Four particles on a line with contact forces, of masses 1, 1, 1 and ∞

In the 1D continuum (ħ = 1), four particles with masses 1, 1, 1 and ∞ have
H = p₁²/2 + p₂²/2 + p₃²/2 − 3δ(x₁₂) − 3δ(x₁₃) − δ(x₁₄) − 3δ(x₂₃) − 2δ(x₂₄) + δ(x₃₄).
E is the bottom of the spectrum, with particle 4 fixed, with no exchange symmetry imposed. Here xᵢⱼ = xᵢ − xⱼ.

Final and intermediate bounds are rounded outwards (lower ones down, upper ones up). Percentage gaps come from the printed bounds.

1. Pairs. If the momentum k is conjugate to a separation x, the lowest level of ak² − gδ(x) is −g²/(4a). A sum of such terms is at least the sum of their minima, and repulsions can be dropped. If each particle splits its kinetic energy equally among its attractive pairs, they get a = 1/3, 5/12, 1/6, 5/12, 1/6, and E ≥ −(9/(1/3) + 2·9/(5/12) + 1/(1/6) + 4/(1/6))/4 = −25.05.

2. Local energy. The kinks of ψ = exp(−(1/2)(3|x₁₂| + 3|x₁₃| + 2|x₁₄| + 3|x₂₃| + 4|x₂₄| − 2|x₃₄|)) cancel every δ. With the particles in a given order, ψ decays along each gap at a rate that sums the coefficients across it. Let Q = Σ (change of rate at a particle)²/(its mass). With rates in units of 1/2, Hψ/ψ = −(1/8)Q. Up to symmetry the orders are
1234: rates 8, 12, 4; Q = 8² + 4² + 8² = 144
1243: rates 8, 12, 4; Q = 8² + 4² + 4² = 96
1324: rates 8, 6, 4; Q = 8² + 2² + 2² = 72
1342: rates 8, 6, 10; Q = 8² + 2² + 10² = 168
1423: rates 8, 8, 4; Q = 8² + 4² + 4² = 96
1432: rates 8, 8, 10; Q = 8² + 2² + 10² = 168
2134: rates 10, 12, 4; Q = 10² + 2² + 8² = 168
2143: rates 10, 12, 4; Q = 10² + 2² + 4² = 120
2314: rates 10, 8, 4; Q = 10² + 2² + 4² = 120
2413: rates 10, 6, 4; Q = 10² + 2² + 4² = 120
3124: rates 4, 6, 4; Q = 4² + 2² + 2² = 24
3214: rates 4, 8, 4; Q = 4² + 4² + 4² = 48
By Barta's inequality a worst order, 1342, gives E ≥ −(1/8)·168 = −21.

3. The same ψ as a trial state. An order's weight is its relative multiplicity (1 unless marked) over the product of its rates:
Σ weights = 1/384 + 1/384 + 1/192 + 1/480 + 1/256 + 1/640 + 1/480 + 1/480 + 1/320 + 1/240 + 1/96 + 1/128 = 61/1280 ≤ 0.047657,
Σ weights·Q = 144/384 + 96/384 + 72/192 + 168/480 + 96/256 + 168/640 + 168/480 + 120/480 + 120/320 + 120/240 + 24/96 + 48/128 = 4.0875,
so E ≤ −(1/8)·4.0875/0.047657 ≤ −10.72.

Result: −21 ≤ E ≤ −10.72. Relative to the trial state's total binding, 10.72, the gaps are 134% (equal shares) and 95.9% (local energy). Orders equivalent to 1342 hold 4.4% of ψ², and those equivalent to 3124, with the largest weight, hold 21.9%.

The same argument bounds each pair of fragments. Their largest Q (0 for one without attraction) add up to one of these values, each shown for one split:
234 and 1: 7² + 5² = 74
134 and 2: 5² + 5² = 50
123 and 4: 6² + 6² = 72
34 and 12: 3² + 3² = 18
24 and 13: 4² + 3² + 3² = 34
23 and 14: 3² + 3² + 2² = 22
So the break-up threshold is at least −(1/8)·74 = −9.25, and the cluster is bound by at least 1.47.

Second case. Four particles with masses 1, 1, 1 and ∞ have
H = p₁²/2 + p₂²/2 + p₃²/2 − 2δ(x₁₂) − 2δ(x₁₃) − 3δ(x₁₄) − 6δ(x₂₃) − 2δ(x₃₄).

1. Pairs. If each particle splits its kinetic energy equally among its attractive pairs, they get a = 5/12, 1/3, 1/6, 5/12, 1/6, and E ≥ −(4/(5/12) + 4/(1/3) + 9/(1/6) + 36/(5/12) + 4/(1/6))/4 = −46.5.

2. Local energy. The kinks of ψ = exp(−(|x₁₂| + |x₁₃| + 3|x₁₄| + 3|x₂₃| + 2|x₃₄|)) cancel every δ. With rates in units of 1, Hψ/ψ = −(1/2)Q. Up to symmetry the orders are
1234: rates 5, 7, 5; Q = 5² + 2² + 2² = 33
1243: rates 5, 7, 6; Q = 5² + 2² + 6² = 65
1324: rates 5, 9, 5; Q = 5² + 4² + 4² = 57
1342: rates 5, 9, 4; Q = 5² + 4² + 4² = 57
1423: rates 5, 4, 6; Q = 5² + 2² + 6² = 65
1432: rates 5, 4, 4; Q = 5² + 4² = 41
2134: rates 4, 7, 5; Q = 4² + 3² + 2² = 29
2143: rates 4, 7, 6; Q = 4² + 3² + 6² = 61
2314: rates 4, 4, 5; Q = 4² + 1² = 17
2413: rates 4, 9, 6; Q = 4² + 3² + 6² = 61
3124: rates 6, 9, 5; Q = 6² + 3² + 4² = 61
3214: rates 6, 4, 5; Q = 6² + 2² + 1² = 41
By Barta's inequality a worst order, 1243, gives E ≥ −(1/2)·65 = −32.5.

3. The same ψ as a trial state.
Σ weights = 1/175 + 1/210 + 1/225 + 1/180 + 1/120 + 1/80 + 1/140 + 1/168 + 1/80 + 1/216 + 1/270 + 1/120 = 117/1400 ≤ 0.083572,
Σ weights·Q = 33/175 + 65/210 + 57/225 + 57/180 + 65/120 + 41/80 + 29/140 + 61/168 + 17/80 + 61/216 + 61/270 + 41/120 = 3.755,
so E ≤ −(1/2)·3.755/0.083572 ≤ −22.46.

Result: −32.5 ≤ E ≤ −22.46. Relative to the trial state's total binding, 22.46, the gaps are 107% (equal shares) and 44.7% (local energy). Orders equivalent to 1243 hold 5.7% of ψ², and those equivalent to 1432, with the joint largest weight, hold 15.0%.

The same argument bounds each pair of fragments. Their largest Q add up to one of these values, each shown for one split:
234 and 1: 3² + 5² = 34
134 and 2: 4² + 3² = 25
124 and 3: 4² + 1² = 17
123 and 4: 4² + 4² = 32
34 and 12: 2² + 1² + 1² = 6
24 and 13: 1² + 1² = 2
23 and 14: 3² + 3² + 3² = 27
So the break-up threshold is at least −(1/2)·34 = −17, and the cluster is bound by at least 5.46.

Third case. Four particles with masses 1, 1, 1 and ∞ have
H = p₁²/2 + p₂²/2 + p₃²/2 − δ(x₁₂) − δ(x₁₃) − 3δ(x₁₄) − δ(x₂₃) − δ(x₂₄) − 4δ(x₃₄).

1. Pairs. If each particle splits its kinetic energy equally among its pairs, they get a = 1/3, 1/3, 1/6, 1/3, 1/6, 1/6, and E ≥ −(3/(1/3) + 9/(1/6) + 1/(1/6) + 16/(1/6))/4 = −41.25.

2. Local energy. The kinks of ψ = exp(−(1/2)(|x₁₂| + |x₁₃| + 6|x₁₄| + |x₂₃| + 2|x₂₄| + 8|x₃₄|)) cancel every δ. With rates in units of 1/2, Hψ/ψ = −(1/8)Q. Up to symmetry the orders are
1234: rates 8, 10, 16; Q = 8² + 2² + 6² = 104
1243: rates 8, 10, 10; Q = 8² + 2² + 10² = 168
1324: rates 8, 16, 16; Q = 8² + 8² = 128
1342: rates 8, 16, 4; Q = 8² + 8² + 4² = 144
1423: rates 8, 12, 10; Q = 8² + 2² + 10² = 168
1432: rates 8, 12, 4; Q = 8² + 8² + 4² = 144
2134: rates 4, 10, 16; Q = 4² + 6² + 6² = 88
2143: rates 4, 10, 10; Q = 4² + 6² + 10² = 152
2314: rates 4, 12, 16; Q = 4² + 8² + 4² = 96
2413: rates 4, 16, 10; Q = 4² + 6² + 10² = 152
3124: rates 10, 16, 16; Q = 10² + 6² = 136
3214: rates 10, 12, 16; Q = 10² + 2² + 4² = 120
By Barta's inequality a worst order, 1243, gives E ≥ −(1/8)·168 = −21.

3. The same ψ as a trial state.
Σ weights = 1/1280 + 1/800 + 1/2048 + 1/512 + 1/960 + 1/384 + 1/640 + 1/400 + 1/768 + 1/640 + 1/2560 + 1/1920 = 817/51200 ≤ 0.015958,
Σ weights·Q = 104/1280 + 168/800 + 128/2048 + 144/512 + 168/960 + 144/384 + 88/640 + 152/400 + 96/768 + 152/640 + 136/2560 + 120/1920 ≥ 2.1806,
so E ≤ −(1/8)·2.1806/0.015958 ≤ −17.08.

Result: −21 ≤ E ≤ −17.08. Relative to the trial state's total binding, 17.08, the gaps are 142% (equal shares) and 23.0% (local energy). Orders equivalent to 1243 hold 7.8% of ψ², and those equivalent to 1432, with the largest weight, hold 16.3%.

The same argument bounds each pair of fragments. Their largest Q add up to one of these values, each shown for one split:
234 and 1: 3² + 9² = 90
134 and 2: 7² + 9² = 130
124 and 3: 7² + 3² = 58
123 and 4: 2² + 2² = 8
34 and 12: 8² + 1² + 1² = 66
24 and 13: 2² + 1² + 1² = 6
23 and 14: 1² + 1² + 6² = 38
So the break-up threshold is at least −(1/8)·130 = −16.25, and the cluster is bound by at least 0.83.